Zero-point energy of ⁸⁵Rb³²S from local energies

The ²Π state of ⁸⁵Rb³²S, not rotating and with electron spin ignored, is modelled in cm⁻¹ on the whole line by

H = −0.8782 d²/dx² + V, V = 12730y² + 200y³ + 1300y⁴, y = 1 − e⁻ˣ < 1.

Here x = 1.1(r − 3.002) for a bond length r in Å, and the reduced mass 23.227 u gives the kinetic coefficient K = 0.8782. V was fitted to CCSD(T)/def2-TZVPP energies from 2.72 to 3.48 Å (rms error 1 cm⁻¹ about its unrounded minimum) and made to keep a single well outside that range; the rounded numbers define H.

Enclose the lowest eigenvalue E₀, and test the spectroscopic formulas for ⁸⁵Rb³²S against it. All claims are about this model, not about experiment.

Bounds, including any figure marked "at least", are rounded outwards (lower ones down, upper ones up). Slacks and percentages come from the printed numbers.

Expanding, V = 12730(x² − 0.9843x³ + 0.6619x⁴ + …). Perturbation theory then gives levels Y₀₀ + ωₑ(v + ½) − ωₑxₑ(v + ½)², with ωₑ = 2√(0.8782·12730) = 211.466177, ωₑxₑ = 0.723386 and Dunham's constant Y₀₀ = 0.031859.

A Morse curve D(y − η)² has levels (2v + 1)√(KD)(1 − η) − K(v + ½)². With D = 12734 and η = −3.6×10⁻⁵, V minus that curve is about −1.65×10⁻⁵ − 0.9168y − 4y² + 200y³ + 1300y⁴, which is at least −0.027 (lowest at y = 0.039). So

E₀ ≥ √(0.8782·12734)·1.000036 − 0.8782/4 − 0.027 ≥ 105.506.

For A = d/dx + W(y), H = K A†A + U with U = V − KW² + K(1 − y)dW/dy, so E₀ ≥ min U. A linear W repeats the Morse comparison. A term wy² in W would cancel the 200y³ at w ≈ 0.945, and keeps U bounded below for |w| < √(1300/0.8782) = 38.5. Take

W = −0.49216 + 120.44y + 0.94y²,
U ≈ 105.5577 − 0.007464y − 9.826y² + 1.152y³ + 1299y⁴.

U has minima 105.5393 at y = −0.062 and 105.5389 at y = 0.061, so E₀ ≥ 105.538. That removes 41% of the Morse bound's slack. It is still 0.046 under the best upper bound below, 105.5838319. In an uncertified grid solution the discarded K⟨A†A⟩ accounts for 5.6×10⁻⁵ cm⁻¹, and the rest is the mean of U above the bound.

From above, take φ = exp(−120.01x − 120.5e⁻ˣ). Integrating by parts, 241⟨yⁿ⁺¹⟩ = (0.98 − n)⟨yⁿ⟩ + n⟨yⁿ⁻¹⟩, so ⟨y⟩ = 0.004066, ⟨y²⟩ = 0.00414904013, ⟨y³⟩ = 1.6186×10⁻⁵ and ⟨y⁴⟩ = 5.15121×10⁻⁵. The kinetic energy is 0.8782·120.01/2, and

E₀ ≤ ⟨H⟩ ≈ 52.6963910 + 52.8172809 + 0.0032371 + 0.0669658, at most 105.583875.

The local energy Hφ/φ ≈ 105.612 − 2.116y − 21.68y² + 200y³ + 1300y⁴ has variance σ² = 0.025201. Also V ≥ 12760(y + 0.0001)² − 0.4, which puts E₁ above 315.2. Temple's inequality, E₀ ≥ ⟨H⟩ − σ²/(E₁ − ⟨H⟩), then lowers ⟨H⟩ by 0.025201/(315.2 − 105.583875) ≈ 0.0001202, to E₀ ≥ 105.583754.

Now multiply φ by a polynomial F(y). Any positive ψ gives Barta's bound E₀ ≥ min Hψ/ψ, which is the factorization with W = −ψ′/ψ; a linear program chooses F for it. Temple's bound uses the F of lowest energy (Ritz's). Each slack is the distance below 105.5838319, relative to the anharmonic shift |E₀ − ωₑ/2| = 0.149.

degree ≤ | Barta | slack | Temple | slack | Ritz (upper) | time
0 | 105.42 | 110% | 105.583754 | 0.052% | 105.583875 | 200 ms
2 | 105.512 | 48% | 105.583754 | 0.052% | 105.583869 | 400 ms
4 | 105.532 | 35% | 105.5838306 | 0.00087% | 105.5838322 | 500 ms
6 | 105.5819 | 1.3% | 105.5838318 | 6.7×10⁻⁵% | 105.5838319 | 600 ms
8 | 105.583788 | 0.029% | 105.5838318 | 6.7×10⁻⁵% | 105.5838319 | 1.3 s

Barta's certificate for degree ≤ 6 is F = 1 + 0.002602y + 0.0172y² − 0.288y³ − 1.764y⁴ − 1.16y⁵ + 2.2y⁶. Its local energy dips to 105.58199 at y = −0.127, 105.58201 at y = −0.010 and 105.58199 at y = 0.097, while φ has an rms width of 0.064 in y. Sturm's theorem shows that neither F nor (H − 105.5819)(Fφ)/φ has a root with y ≤ 1.

Barta's bound passes Temple's for φ alone at degree 8. For ⁸⁵Rb³²S the best enclosure is 105.5838318 ≤ E₀ ≤ 105.5838319 cm⁻¹. Hence ωₑ/2 = 105.733 is too high by at least 0.14, ωₑ/2 − ωₑxₑ/4 = 105.5522 is too low by at least 0.031 and ωₑ/2 − ωₑxₑ/4 + Y₀₀ = 105.584101 is too high by at least 0.00026.

Gaps and ratios use the printed bounds unless stated. Intermediate decimals and uncertified values are each rounded from full precision. The final lower bound is the table's at degree 6, and the worked certificates are lower rungs.